Is there a gap in a qutrit chain with the moves 01 ↔ 10, 02 ↔ 20 and 12 ↔ 21?

Each site of an infinite chain has the states |0⟩, |1⟩, |2⟩, and H = Σhᵢ, where hᵢ acts on 2 consecutive sites as 2P₁ + 2P₂ + P₃ + P₄, with orthogonal projectors on
P₁: 2|01⟩ − |10⟩
P₂: 3|02⟩ − 2|20⟩
P₃: 2|12⟩ − |21⟩
P₄: |11⟩
Bound Δ, the infimum of the positive spectrum over all finite defects and domain walls between zero-energy states.

All bounds are rounded outwards (lower ones down, upper ones up). The percentage after “at least” comes from the printed bounds, and is rounded down.

The moves conserve the counts N(1) and N(2). Up to period 3, the repeating patterns on which no term acts are 0 and 2.

Upper bounds. H maps a finite defect in such patterns only to other shapes and positions of it, and any positive level among these is at least Δ (z is the Bloch phase per step, tried at ±1). A search of hundreds of defects for low levels gave these examples:
- …000 1 000… only hops, in steps of 1. On it 5H = 10 − 4z − 4z⁻¹. At z = 1 this is 2/5.
- …222 1 222… only hops, in steps of 1. On it 5H = 5 − 2z − 2z⁻¹. At z = 1 this is 1/5.
- …000 2 000… only hops, in steps of 1. On it 13H = 26 − 12z − 12z⁻¹. At z = 1 this is 2/13.

On 3 sites, h₁+h₂ splits the strings on which it acts into connected classes:
001 010 100: [[8,−4,0], [−4,10,−4], [0,−4,2]]/5, eigenvalues 0, 6/5, 14/5
002 020 200 (and 1 more with this spectrum): [[18,−12,0], [−12,26,−12], [0,−12,8]]/13, eigenvalues 0, 14/13, 38/13
011 101 110: [[13,−4,0], [−4,10,−4], [0,−4,7]]/5, characteristic polynomial (x − 2)(25x² − 100x + 59), eigenvalues (10 − √41)/5, 2, (10 + √41)/5
012 021 102 120 201 210: [[156,−26,−52,0,0,0], [−26,103,0,0,−60,0], [−52,0,116,−60,0,0], [0,0,−60,92,0,−26], [0,−60,0,0,144,−52], [0,0,0,−26,−52,39]]/65, eigenvalues 0, 0.636, 1.05, 2.08, 2.93, …
111: 2
112 121 211: [[9,−2,0], [−2,5,−2], [0,−2,6]]/5, eigenvalues 3/5, 7/5, 2
122 212 221: [[4,−2,0], [−2,5,−2], [0,−2,1]]/5, eigenvalues 0, 3/5, 7/5

Lower bounds. Let εₘ be the least nonzero level of m consecutive terms with open ends. Terms more than 1 apart commute, so their products are ≥ 0, and ‖h‖ ≤ 2. Squaring the block and adding its translates, as Knabe did, then gives Δ ≥ (mεₘ − 2)/(m − 1), which no length below makes positive. Gosset and Mozgunov's weights j(m + 1 − j) on the terms give (28/27)(ε₆ − 3/14) at m = 6. A semidefinite program also finds a γ for which H² − γH splits into positive m-term pieces and positive distant products, so Δ ≥ γ.
m | largest matrix | εₘ ≥ | in the class of | Gosset–Mozgunov | unknowns in the program | γ | seconds
2 | 6 | 3/5 | 112 | none | 4 | 0.153846 | 0.04
3 | 12 | 0.4300 | 0122 | none | – | not run | 0.01
4 | 30 | 0.3389 | 01222 | none | – | not run | 0.02
5 | 90 | 0.2875 | 001222 | 1/512 | – | not run | 0.05
6 | 210 | 0.2565 | 0012222 | 0.0437 | – | not run | 0.2

A short certificate, checked exactly, is M = {h₁,h₂} + ΣᵢΣ_P aᵢ(P) g(P) Pᵢ ≥ 0, where h = Σg(P) P:
projector | g | a₁, a₂ | g − Σa
P₁ | 2 | 1/2, 35/26 | 2/13
P₂ | 2 | 12/13, 12/13 | 2/13
P₃ | 1 | 5/9, 34/117 | 2/13
P₄ | 1 | 1/2, 9/26 | 2/13
The anticommutators have total weight 1 at distance 1, as in H², and farther terms commute and have products ≥ 0. So the translates of M add up to at most H² − (2/13)H, and Δ ≥ 2/13. On each class of connected states on which a term acts, M is
001 010 100: [[700,−766,208], [−766,851,−234], [208,−234,65]]/325, characteristic polynomial x(8125x² − 40400x + 903), eigenvalues 0, 0.0225, 4.95
002 020 200 (and 1 more with this spectrum): [[216,−360,144], [−360,600,−240], [144,−240,96]]/169, eigenvalues 0 (×2), 912/169
011 101 110: [[2825,−1612,416], [−1612,2362,−1428], [416,−1428,1195]]/650, eigenvalues 0.125, 2.47, 7.22
012 021 102 120 201 210: eigenvalues 0, 0.00682, 0.0866, 2.46, 5.51, …
111: 37/13
112 121 211: [[13645,−4892,936], [−4892,4812,−4108], [936,−4108,5015]]/5850, eigenvalues 0.0186, 1.19, 2.81
122 212 221: [[1300,−1586,468], [−1586,1941,−574], [468,−574,170]]/2925, eigenvalues 0, 0.00104, 1.17

The certificate meets the last defect's level, so Δ = 2/13 exactly. The level ε₆ exceeds Δ by at least 66%.